Certifying the spin gap of two tetrahedra that share a corner in the Hubbard model

The seven sites have one orbital each, and the 12 bonds are 1–2–3–4, 5–6–7, 1–3, 1–4, 1–5, 1–6, 1–7, 2–4 and 5–7. The Hamiltonian is H = −t Σ hᵢⱼ + U Σ nᵢ↑nᵢ↓, where hᵢⱼ = Σσ (c†ᵢσ cⱼσ + h.c.) hops along a bond. Here t = 1 and U = 4, so energies are in units of t.

For five electrons in this finite lattice model, E(S) is the lowest energy with total spin S. Which spin lies lowest, and by how much?

Bounds are rounded outwards (lower ones down, upper ones up). Gaps and percentages come from the rounded numbers.

The one-electron levels are −3.646, −2, 1 (four times) and 1.646, so five free electrons leave an open shell, with one in the four orbitals at 1.

S | multiplets | free electrons | E(S) ≤ (numerical eigenvector)
1/2 | 490 | −10.29 | −7.907
3/2 | 224 | −7.29 | −6.024
5/2 | 21 | −2.65 | −2.645

The trial states suggest Δ = E(3/2) − E(1/2) ≈ 1.883, but a positive lower bound on Δ needs a lower bound on E(3/2) above −7.907. We minimize ⟨H⟩ over moments for which ⟨A†B⟩ is a positive semidefinite matrix, and verify the dual solution in interval arithmetic. The sector enters as ⟨A†Z⟩ = 0 for Z = Σnᵢ − 5 and the total Sᶻ − S and S⁺, which annihilate a multiplet's top state. Operators that lead to an impossible sector are set to annihilate the state. Moments are averaged over the 72 permutations of the sites that preserve H. Rung 0 draws A and B from 1, cᵢσ, nᵢ, nᵢ↑nᵢ↓, cᵢ↑cᵢ↓ and the spins Sᵢ, and each later rung adds a family, all together with adjoints, spin-rotated images and i ↔ j.

rung | added | moments | seconds | E(1/2) ≥ | E(3/2) ≥ | Δ ≥ | Δ ≤
0 | – | 39 and 39 | 0.07 | −10.292 | −7.292 | 0.615 | 4.268
1 | nᵢ↓cᵢ↑ on the 7 sites | 53 and 53 | 0.09 | −8.379 | −6.381 | 1.526 | 2.355
2 | Sᶻᵢcⱼ↑ + S⁻ᵢcⱼ↓ on the 12 bonds | 113 and 113 | 0.2 | −8.037 | −6.118 | 1.789 | 2.013
3 | Sᶻᵢcₖ↑ + S⁻ᵢcₖ↓ on the 9 pairs i, k two bonds apart | 154 and 154 | 0.5 | −8.032 | −6.110 | 1.797 | 2.008
4 | c†ⱼ↓cᵢ↑cᵢ↓ on the 12 bonds | 232 and 232 | 0.8 | −7.996 | −6.057 | 1.850 | 1.972
5 | c†ᵢσ cⱼσ′ and cᵢσ cⱼσ′ on the 12 bonds | 258 and 258 | 1.4 | −7.957 | −6.033 | 1.874 | 1.933
6 | nᵢcⱼ↑ on the 12 bonds | 339 and 339 | 2.8 | −7.936 | −6.027 | 1.880 | 1.912

Rung 0 is the first to prove Δ > 0, and the last bracket is 1.7% as wide as the expected gap. For the other spins, a certified diagonalization gives E(5/2) ≥ −2.646. So the ground state is a doublet, and these bounds put every other spin at least 1.880 higher. Here the sectors are small enough for verified Cholesky factorizations of H − E. With the numerical eigenvectors they give −7.9072 ≤ E(1/2) ≤ −7.9071 and −6.0243 ≤ E(3/2) ≤ −6.0242, so 1.8828 ≤ Δ ≤ 1.8830. The differences of each rung's two lower bounds, 1.998, 1.919, 1.922, 1.939, 1.924 and 1.909 from rung 1 on, are only estimates. At rung 6, a rotation-invariant mixture with only ⟨S²⟩ ≥ 15/4 has 159 moments and gives E(3/2) ≥ −6.886, a loss of 0.859. Keeping Sᶻ = 3/2 but dropping the condition on S⁺ gives −6.027, with no loss at these digits.

Some uncertified moments at rung 6, beside the symmetry-averaged trial states', are:

moment | S = 1/2, optimum | S = 1/2, trial | S = 3/2, optimum | S = 3/2, trial
⟨Sᶻ₁⟩ | −0.018 | −0.019 | −0.013 | −0.013
⟨Sᶻ₂⟩ | 0.086 | 0.086 | 0.252 | 0.252
⟨h₁₂⟩ | 0.720 | 0.719 | 0.669 | 0.669
⟨h₂₃⟩ | 0.853 | 0.857 | 0.458 | 0.458
electrons per orbital at −3.646 | 1.919 | 1.920 | 1.795 | 1.796
electrons per orbital at −2.000 | 1.845 | 1.850 | 1.145 | 1.144
electrons per orbital at 1.000 | 0.303 | 0.301 | 0.510 | 0.510
electrons per orbital at 1.646 | 0.024 | 0.027 | 0.022 | 0.021

For other values of U the first rungs give these lower bounds on Δ.

U | E(1/2) ≤ | E(3/2) ≤ | difference | rung 1 | rung 2 | rung 3 | rung 4 | rung 5 | rung 6
−8 | −21.243 | −14.003 | 7.240 | 6.744 | 6.971 | 6.994 | 7.095 | 7.216 | 7.234
−2 | −12.290 | −8.596 | 3.694 | 3.582 | 3.610 | 3.626 | 3.666 | 3.690 | 3.692
1 | −9.509 | −6.836 | 2.673 | 2.625 | 2.652 | 2.655 | 2.667 | 2.671 | 2.672
2 | −8.863 | −6.493 | 2.370 | 2.211 | 2.316 | 2.323 | 2.354 | 2.367 | 2.368
8 | −6.830 | −5.508 | 1.322 | 0.738 | 1.193 | 1.198 | 1.271 | 1.303 | 1.315
16 | −5.952 | −5.063 | 0.889 | 0.210 | 0.721 | 0.728 | 0.830 | 0.860 | 0.882